Testing the correlations of five spins 1/2

Let Cᵢⱼ = 4⟨Sᵢ·Sⱼ⟩, with ħ = 1. Does any state have these values?
  (a) C₁₂ = −0.7, C₁₃ = −0.6, C₁₄ = −0.4, C₁₅ = −2, C₂₃ = −0.9, C₂₄ = 0.3, C₂₅ = −0.2, C₃₄ = −1.2, C₃₅ = 0.2, C₄₅ = −0.6
  (b) C₁₂ = −0.4, C₁₃ = −1, C₁₄ = −1.2, C₁₅ = −0.8, C₂₃ = −1.6, C₂₄ = −0.7, C₂₅ = −1.6, C₃₄ = −0.7, C₃₅ = 0.2, C₄₅ = −0.7
  (c) C₁₂ = −1.1, C₁₃ = 0.4, C₁₄ = −1.2, C₁₅ = −0.7, C₂₃ = −1.9, C₂₄ = −0.2, C₂₅ = −0.6, C₃₄ = −1, C₃₅ = 0.1, C₄₅ = −1

(a) Each lies in a pair's range, [−3, 1]. The total spin S of a group fixes Σ Sᵢ·Sⱼ over its pairs at [S(S+1) − Σ s(s+1)]/2, and two groups with largest spins a ≥ b have a scalar product of at least −b(a + 1). So sums of C have floors, which the tables test on each group of sites.

For three sites, the sum over all pairs is at least 4·(3/4 − 3·(3/4))/2, at S = 1/2. The sum from each site in turn to the rest, such as C₁₂ + C₁₃, is at least 4·(−1/2)·2.
sites | all pairs ≥ −3 | each site with the rest ≥ −4
1 2 3 | −2.2 | −1.3, −1.6, −1.5
1 2 4 | −0.8 | −1.1, −0.4, −0.1
1 2 5 | −2.9 | −2.7, −0.9, −2.2
1 3 4 | −2.2 | −1, −1.8, −1.6
1 3 5 | −2.4 | −2.6, −0.4, −1.8
1 4 5 | −3 | −2.4, −1, −2.6
2 3 4 | −1.8 | −0.6, −2.1, −0.9
2 3 5 | −0.9 | −1.1, −0.7, 0
2 4 5 | −0.5 | 0.1, −0.3, −0.8
3 4 5 | −1.6 | −1, −1.8, −0.4

For four sites, the sum over all pairs is at least 4·(0 − 4·(3/4))/2, at S = 0. The sum from each site in turn to the rest, such as C₁₂ + C₁₃ + C₁₄, is at least 4·(−1/2)·(5/2). The three ways of splitting them into two pairs give sums such as C₁₃ + C₁₄ + C₂₃ + C₂₄, of at least 4·(−1)·2.
sites | all pairs ≥ −6 | each site with the rest ≥ −5 | two against two ≥ −8
1 2 3 4 | −3.5 | −1.7, −1.3, −2.7, −1.3 | −1.6, −3.2, −2.2
1 2 3 5 | −4.2 | −3.3, −1.8, −1.3, −2 | −3.7, −3.4, −1.3
1 2 4 5 | −3.6 | −3.1, −0.6, −0.7, −2.8 | −2.3, −3, −1.9
1 3 4 5 | −4.6 | −3, −1.6, −2.2, −2.4 | −3.4, −4.4, −1.4
2 3 4 5 | −2.4 | −0.8, −1.9, −1.5, −0.6 | −0.9, −2.9, −1

For five sites, the sum over all pairs is at least 4·(3/4 − 5·(3/4))/2, at S = 1/2. The sum from each site in turn to the rest, such as C₁₂ + C₁₃ + C₁₄ + C₁₅, is at least 4·(−1/2)·3.
sites | all pairs ≥ −6 | each site with the rest ≥ −6
1 2 3 4 5 | −6.1 | −3.7, −1.5, −2.5, −1.9, −2.6

So no state has them: C₁₂ + C₁₃ + C₁₄ + C₁₅ + C₂₃ + C₂₄ + C₂₅ + C₃₄ + C₃₅ + C₄₅ = −0.7 − 0.6 − 0.4 − 2 − 0.9 + 0.3 − 0.2 − 1.2 + 0.2 − 0.6 = −6.1 is 1.7% beyond its floor.

(b) Each lies in a pair's range, [−3, 1].

sites | all pairs ≥ −3 | each site with the rest ≥ −4
1 2 3 | −3 | −1.4, −2, −2.6
1 2 4 | −2.3 | −1.6, −1.1, −1.9
1 2 5 | −2.8 | −1.2, −2, −2.4
1 3 4 | −2.9 | −2.2, −1.7, −1.9
1 3 5 | −1.6 | −1.8, −0.8, −0.6
1 4 5 | −2.7 | −2, −1.9, −1.5
2 3 4 | −3 | −2.3, −2.3, −1.4
2 3 5 | −3 | −3.2, −1.4, −1.4
2 4 5 | −3 | −2.3, −1.4, −2.3
3 4 5 | −1.2 | −0.5, −1.4, −0.5

sites | all pairs ≥ −6 | each site with the rest ≥ −5 | two against two ≥ −8
1 2 3 4 | −5.6 | −2.6, −2.7, −3.3, −2.6 | −4.5, −3.9, −2.8
1 2 3 5 | −5.2 | −2.2, −3.6, −2.4, −2.2 | −5, −2.6, −2.8
1 2 4 5 | −5.4 | −2.4, −2.7, −2.6, −3.1 | −4.3, −2.6, −3.9
1 3 4 5 | −4.2 | −3, −1.5, −2.6, −1.3 | −2.5, −3.2, −2.7
2 3 4 5 | −5.1 | −3.9, −2.1, −2.1, −2.1 | −2.8, −4.6, −2.8

sites | all pairs ≥ −6 | each site with the rest ≥ −6
1 2 3 4 5 | −8.5 | −3.4, −4.3, −3.1, −3.3, −2.9

So no state has them: C₁₂ + C₁₃ + C₁₄ + C₁₅ + C₂₃ + C₂₄ + C₂₅ + C₃₄ + C₃₅ + C₄₅ = −0.4 − 1 − 1.2 − 0.8 − 1.6 − 0.7 − 1.6 − 0.7 + 0.2 − 0.7 = −8.5 is 42% beyond its floor.

(c) Each lies in a pair's range, [−3, 1].

sites | all pairs ≥ −3 | each site with the rest ≥ −4
1 2 3 | −2.6 | −0.7, −3, −1.5
1 2 4 | −2.5 | −2.3, −1.3, −1.4
1 2 5 | −2.4 | −1.8, −1.7, −1.3
1 3 4 | −1.8 | −0.8, −0.6, −2.2
1 3 5 | −0.2 | −0.3, 0.5, −0.6
1 4 5 | −2.9 | −1.9, −2.2, −1.7
2 3 4 | −3.1 | −2.1, −2.9, −1.2
2 3 5 | −2.4 | −2.5, −1.8, −0.5
2 4 5 | −1.8 | −0.8, −1.2, −1.6
3 4 5 | −1.9 | −0.9, −2, −0.9

So no state has them: C₂₃ + C₂₄ + C₃₄ = −1.9 − 0.2 − 1 = −3.1 is 3.3% beyond its floor.